The monomer–dimer gas on the four-dimensional hypercubic lattice with two types of bond

The infinite four-dimensional hypercubic lattice has a site at each integer (r₁,r₂,r₃,r₄). Sites that differ by (1,0,0,0), (0,1,0,0) or (0,0,1,0) share a bond of type 1, and those that differ by (0,0,0,1) share a bond of type 2. Dimers cover bonds, no two sharing a site, with activity z on type 1 and 2z on type 2, where z = 1. Bound the pressure p = lim (ln Z)/N per site.

Bounds are rounded outwards (lower ones down, upper ones up), and the gaps between them come from the printed numbers.

By Heilmann–Lieb the matching polynomial's roots are real, with squares x ≤ 4×9 = 36, as a path continues along bonds of total weight at most 9. So p is the mean of g(x) = ½ ln(1 + x), whose derivatives alternate in sign. By Godsil, ⟨xᵏ⟩ counts closed walks of length 2k on the tree of self-avoiding paths, each outward step weighted by its activity over z.

From any site, the paths of 1, 2, … steps weigh 10, 86, 742, 6278, 53278, and the closed walks of 2, 4, … steps 10, 10² + 6×9 + 2×2×8 = 186, 10³ + 2×10×86 + 6×9² + 2×2×8² + 742 = 4204, then 104794 and 2771700.
With six rings of 4 bonds per cell, of total weight 15, the mean first departs from that on the tree of all non-reversing paths at k = 4: 104914 − 8×15 = 104794.

For k = 0, 1, …, the moments mₖ = ⟨xᵏ⟩ begin 1, 10, 186, 4204, 104794, 2771700, 76286220, 2160600312. The means of (36 − x)xᵏ begin 26, 174, 2492, 46550, 1000884, 23494980.

A Gauss, Radau or Lobatto rule replaces the spectrum by a few weighted nodes with the same moments up to order K, fixing none, one or both ends of x's range as nodes. The others are the roots of a polynomial that is orthogonal under the weight which vanishes at those ends. The rule integrates a Hermite interpolant of g, whose remainder has one sign, so rules with a node at 0 give lower bounds and the others upper bounds.
K = 1: Lobatto gives (13/18) g(0) + (5/18) g(36), so p ≥ 0.501.
   Gauss gives g(10), so p ≤ 1.199.
K = 2: Radau gives (43/93) g(0) + (50/93) g(93/5), so p ≥ 0.799.
   Radau gives (338/381) g(87/13) + (43/381) g(36) ≈ 0.905 + 0.204, so p ≤ 1.109.
K = 3: Lobatto gives 0.3847 g(0) + 0.56044 g(1246/87) + 0.05482 g(36) ≈ 0 + 0.7648 + 0.0990, so p ≥ 0.863.
   Gauss, from the roots of 43x² − 1172x + 3722, gives 0.6822 g(3.670) + 0.3178 g(23.59) ≈ 0.526 + 0.509, so p ≤ 1.035.
K = 4: Radau, from the roots of 1861x² − 66499x + 454517, gives 0.2985 g(0) + 0.4970 g(9.207) + 0.2045 g(26.53) ≈ 0 + 0.577 + 0.339, so p ≥ 0.916.
   Radau, from the roots of 8629x² − 194173x + 472409, gives 0.60172 g(2.7752) + 0.3692 g(19.73) + 0.02908 g(36) ≈ 0.3997 + 0.5596 + 0.0525, so p ≤ 1.012.
K = 5: Lobatto, from the roots of 472409x² − 14537804x + 81825107, gives 0.2631 g(0) + 0.4653 g(7.415) + 0.25527 g(23.359) + 0.01631 g(36) ≈ 0 + 0.4955 + 0.4075 + 0.0294, so p ≥ 0.932.
   Gauss, from the roots of 135673x³ − 6005910x² + 64695693x − 100226962, gives 0.4956 g(1.855) + 0.3647 g(14.03) + 0.1397 g(28.39) ≈ 0.2600 + 0.4942 + 0.2361, so p ≤ 0.991.

Gaps are relative to the last row's midpoint, p ≈ 0.965.
K | p ≥ | p ≤ | gap/p
6 | 0.947 | 0.983 | 3.7%
7 | 0.952 | 0.975 | 2.4%
8 | 0.958 | 0.972 | 1.5%
9 | 0.9600 | 0.9690 | 0.93%
These rules and 9 exact moments took 2 s. The Mayer series begins 5 − 93/2 + 2102/3 − 52397/4 ≈ −12440, with growing terms. Over a range of z, K = 8 gives:
z | p ≥ | p ≤
1/4 | 0.51167 | 0.51230
1/2 | 0.7198 | 0.7236
1 | 0.958 | 0.972
2 | 1.217 | 1.253
4 | 1.488 | 1.559
10 | 1.857 | 1.989

The covered share of the sites is ρ = ⟨zx/(1 + zx)⟩. Its derivatives in x alternate too, and the rules without the top node are Padé approximants. These are the first few.
ρ ≤ 10z/(1 + 10z) ≤ 0.9091
ρ ≥ 50z/(5 + 93z) ≥ 0.5102
ρ ≤ (430z + 3722z²)/(43 + 1172z + 3722z²) ≤ 0.8410
ρ ≥ (18610z + 318844z²)/(1861 + 66499z + 454517z²) ≥ 0.6453
ρ ≤ (1356730z + 34823922z² + 100226962z³)/(135673 + 6005910z + 64695693z² + 100226962z³) ≤ 0.7975
K = 9 gives 0.726 ≤ ρ ≤ 0.759. The Bethe approximation, which ignores rings, gives p ≈ 0.9639, and that is not excluded by the bounds.